Weighted clusters for the spin-1/2 XXZ model in a field on the pendant-spin hyperkagome lattice, J = (1, 1), Δ = 0.5, h = 0.6

Spins 1/2 sit on the infinite hyperkagome lattice with one extra site hanging from every site. Its 3D cell has twelve sites (A1 to A6, B1 to B6), and A4(0,1,0) is A4 shifted by (0,1,0) cells. Each cell's 18 bonds form two symmetry classes:
class 1, J₁ = 1: A1–A2, A1–A3, A1–A4, A1–A5, A2–A4(0,1,0), A2–A5, A2–A6(0,1,0), A3–A4, A3–A5(0,0,1), A3–A6(−1,0,0), A4–A6, A5–A6(−1,0,−1) (making a connected net)
class 2, J₂ = 1: A1–B1, A2–B3, A3–B5, A4–B4, A5–B2, A6–B6 (to the pendant sites, making dimers)
H = Σ J (SˣᵢSˣⱼ + SʸᵢSʸⱼ + Δ SᶻᵢSᶻⱼ) − h Σ Sᶻᵢ counts each bond once, with Δ = 0.5, h = 0.6 and ħ = 1. Bound the ground-state energy per site, e.

Bounds are rounded outwards (lower ones down, upper ones up), and the levels in the term-by-term sum down. Unless stated otherwise, gaps and percentages come from the printed numbers.

Let t₁, t₂ be the means of ⟨SˣSˣ + SʸSʸ⟩ over each class, z₁, z₂ those of ⟨SᶻSᶻ⟩ over each class and m(A), m(B) those of ⟨Sᶻ⟩ over each letter's sites. Then e = t₁ + 0.5 t₂ + 0.5 z₁ + 0.25 z₂ − 0.3 m(A) − 0.3 m(B). Let each bond take the field 0.12 |J| from an A site and 0.6 |J| from a B site. One bond splits by its total Sᶻ, with levels −0.625, 0.375, 0.005, 0.245 in class 1; −0.125 ± √0.3076, −0.235, 0.485 in class 2. Term by term, e ≥ −0.625 − (1/2) × 0.6797 > −0.9649.

Any state bounds e from above. These repeat a unit along the given cell vectors, perhaps with commuting or disjoint gates on top, so that interval arithmetic can evaluate them on the infinite lattice.
optimized unit | repeated by | e ≤
twelve unentangled spins | (1,0,0) (0,1,0) (0,0,1) | −0.3292
twelve spins with 18 commuting gates exp(−iθSᶻSᶻ), one a bond, in local axes | (1,0,0) (0,1,0) (0,0,1) | −0.3827
two 12-site clusters | (1,1,0) (1,0,1) (0,1,1) | −0.3858
one 14-site and one 10-site cluster joined by three 4-site gates | (1,1,2) (1,0,0) (0,1,0) | −0.3979

For Anderson's cluster bound, spread one cell's total couplings, 12 for t₁, 6 for t₂, 6 for z₁, 3 for z₂, −3.6 for m(A) and −3.6 for m(B), over the matching terms in a cluster, to make an operator W. Averaged over its symmetry copies, ⟨W⟩ = 12e in the ground state, so e ≥ λ/12 for its lowest eigenvalue λ. The weights can be tuned, and other terms added with weights that cancel over equivalent places, since neither changes that average. These are six of 43 clusters tried with tuned weights, each the best trade-off of bound and simplicity in its size range, except V, picked as a weaker contrast:
I, a class-1 triangle with two of its nine neighbours: A1, A2, A5, B1, B2
II, A1 with its five neighbours and one further site: A1, A2, A5, A3, A4, B1, B2
III, A1 with its five neighbours and three further sites: A1, A2, A5, A3, A4, B1, B2, B3, B4
IV, a class-1 triangle with its nine neighbours: A1, A2, A5, B1, B2, B3, A3, A4, A3(0,0,−1), A4(0,1,0), A6(0,1,0), A6(−1,0,−1)
V, a class-1 decagon with two of its 20 neighbours: A1, A4, A6, A3(1,0,0), A1(1,0,0), A5(1,0,0), A6(0,0,−1), A4(0,0,−1), A3(0,0,−1), A5, B5(1,0,0), B5(0,0,−1)
VI, a class-1 triangle with its nine neighbours and two further sites: A1, A2, A5, B3, A4(0,1,0), A6(0,1,0), A3, A3(0,0,−1), A4, A6(−1,0,−1), B1, B2, B4(0,1,0), B6(0,1,0)

The table has certified lower bounds on e, with the number of free weights in brackets. The gap is from a row's best bound to the best trial state's energy, relative to that energy's magnitude, 0.3979.
cluster | sites | bonds by class | equal weights | tuned weights | added pair terms | added three-site terms | gap | seconds
I | 5 | 3+2 | −0.5061 | −0.4603 (3) | −0.4550 (5) | −0.4530 (11) | 14% | 0.3
II | 7 | 6+2 | −0.5198 | −0.4371 (17) | −0.4332 (31) | −0.4268 (103) | 7.3% | 1
III | 9 | 6+4 | −0.4643 | −0.4316 (23) | −0.4257 (59) | not run | 7.0% | 2
IV | 12 | 12+3 | −0.4936 | −0.4260 (5) | −0.4234 (7) | −0.4186 (25) | 5.2% | 10
V | 12 | 10+2 | −0.6503 | −0.6096 (6) | −0.5996 (10) | −0.5973 (28) | 50% | 8
VI | 14 | 12+5 | −0.4628 | −0.4239 (22) | −0.4198 (70) | not run | 5.5% | 74
On IV, tuned weights close 71% of the gap from −0.4936, added pair terms 2.7% and added three-site terms 5.0%. The 9 sites of III beat the 12 of V by 0.1716.

Number the sites of IV from 1 to 12. Each row's terms share its weight evenly.
for | terms | equal weight | mean in a ground state of that W | tuned weight
t₁ | 1–2, 1–3, 2–3 | 3 | −0.061 | 7.38
t₁ | 1–7, 1–8, 2–10, 2–11, 3–9, 3–12 | 6 | 0.000 | 3.52
t₁ | 7–8, 9–12, 10–11 | 3 | −0.500 | 1.1
t₂ | 1–4, 2–6, 3–5 | 6 | −0.468 | 6
z₁ | 1–2, 1–3, 2–3 | 1.5 | 0.004 | 2.4
z₁ | 1–7, 1–8, 2–10, 2–11, 3–9, 3–12 | 3 | 0.000 | 3.14
z₁ | 7–8, 9–12, 10–11 | 1.5 | −0.250 | 0.46
z₂ | 1–4, 2–6, 3–5 | 3 | −0.241 | 3
m(A) | 1, 2, 3 | −1.2 | −0.142 | −3.3
m(A) | 7, 8, 9, 10, 11, 12 | −2.4 | 0.000 | −0.3
m(B) | 4, 5, 6 | −3.6 | 0.142 | −3.6
Equal weights let t₁ be −0.500 on 7–8 but 0.000 on the equivalent 1–7. Tuning gives these two terms the weights 0.37 and 0.59, and both means become −0.136 in a mixture of the tuned W's lowest states. For total Sᶻ = −1, 0, 1, 2, 3, W's lowest levels are −4.8707, −5.0878, −5.1118, −5.1116, −5.0838, and no other sector goes below the least of them. With these rounded weights, interval Cholesky factorization proves W ≥ −5.1119, so e ≥ −0.4260.

That optimum still tells apart operators that the lattice makes equivalent. Added terms equalize the sets (a) and (b) in turn.
set | added terms | mean just before its turn | weight
(a) | Sᶻ₁Sᶻ₅, Sᶻ₁Sᶻ₆, Sᶻ₂Sᶻ₄, Sᶻ₂Sᶻ₅, Sᶻ₃Sᶻ₄, Sᶻ₃Sᶻ₆ | 0.005 | 2.41
(a) | Sᶻ₄Sᶻ₇, Sᶻ₄Sᶻ₈, Sᶻ₅Sᶻ₉, Sᶻ₆Sᶻ₁₀, Sᶻ₆Sᶻ₁₁, Sᶻ₅Sᶻ₁₂ | −0.011 | −2.41
(b) | SˣSˣ + SʸSʸ on 1–5, 1–6, 2–4, 2–5, 3–4, 3–6 | 0.080 | −0.85
(b) | SˣSˣ + SʸSʸ on 4–7, 4–8, 5–9, 5–12, 6–10, 6–11 | 0.090 | 0.85
The eleven earlier weights are now 5.55, 5.14, 1.31, 6, 5.1, 1, −0.1, 3, −4.25, 0.65, −3.6. With this rounding, W ≥ −5.0821, so e ≥ −0.4236, a gain of 0.0024. With unrounded weights, the two steps bring 87% and 13% of the gain. The table's −0.4234 comes from a separate certificate, with the weights tuned to seven decimals.

The best lower bound is the table's entry for IV with added three-site terms, whose certificate isn't printed. So −0.4186 ≤ e ≤ −0.3979, which is 0.0687 to 0.0894 below the unentangled state's −0.3292. Diagonalizing 12 sites with periods (1,0,0) (0,1,0) (0,0,1) gives an uncertified −0.4108.
uncertified mean | optimum of cluster IV | best trial state | difference × coefficient in e
t₁ | −0.1354 | −0.1191 | 0.0163
t₂ | −0.2737 | −0.2933 | −0.0098
z₁ | −0.0505 | −0.0387 | 0.0059
z₂ | −0.0691 | −0.0808 | −0.0029
m(A) | 0.0341 | 0.0401 | −0.0018
m(B) | 0.3118 | 0.2688 | 0.0129
The last column adds up to 0.0206, which differs from cluster IV's gap of 0.0207 owing to rounding.

Retuning cluster IV, without added terms, at other values of h gives these bounds, beside some of its uncertified means:
h | e ≥ | m(A) | m(B)
0 | −0.3910 | 0.00 | 0.00
0.2 | −0.3932 | 0.003 | 0.04
0.4 | −0.4020 | 0.02 | 0.14
0.8 | −0.4657 | 0.07 | 0.37
1 | −0.5156 | 0.12 | 0.43
1.4 | −0.6343 | 0.19 | 0.47
Used as a trial state at another h, the original ground state has energy e + (−0.5 m(A) − 0.5 m(B))(h − 0.6), which can't be below that row's bound. Since e ≤ −0.3979, h = 1 gives 0.5 m(A) + 0.5 m(B) ≤ (−0.5156 + 0.3979)/(−0.4) ≤ 0.295 and h = 0.2 gives 0.5 m(A) + 0.5 m(B) ≥ (−0.3932 + 0.3979)/0.4 ≥ 0.011.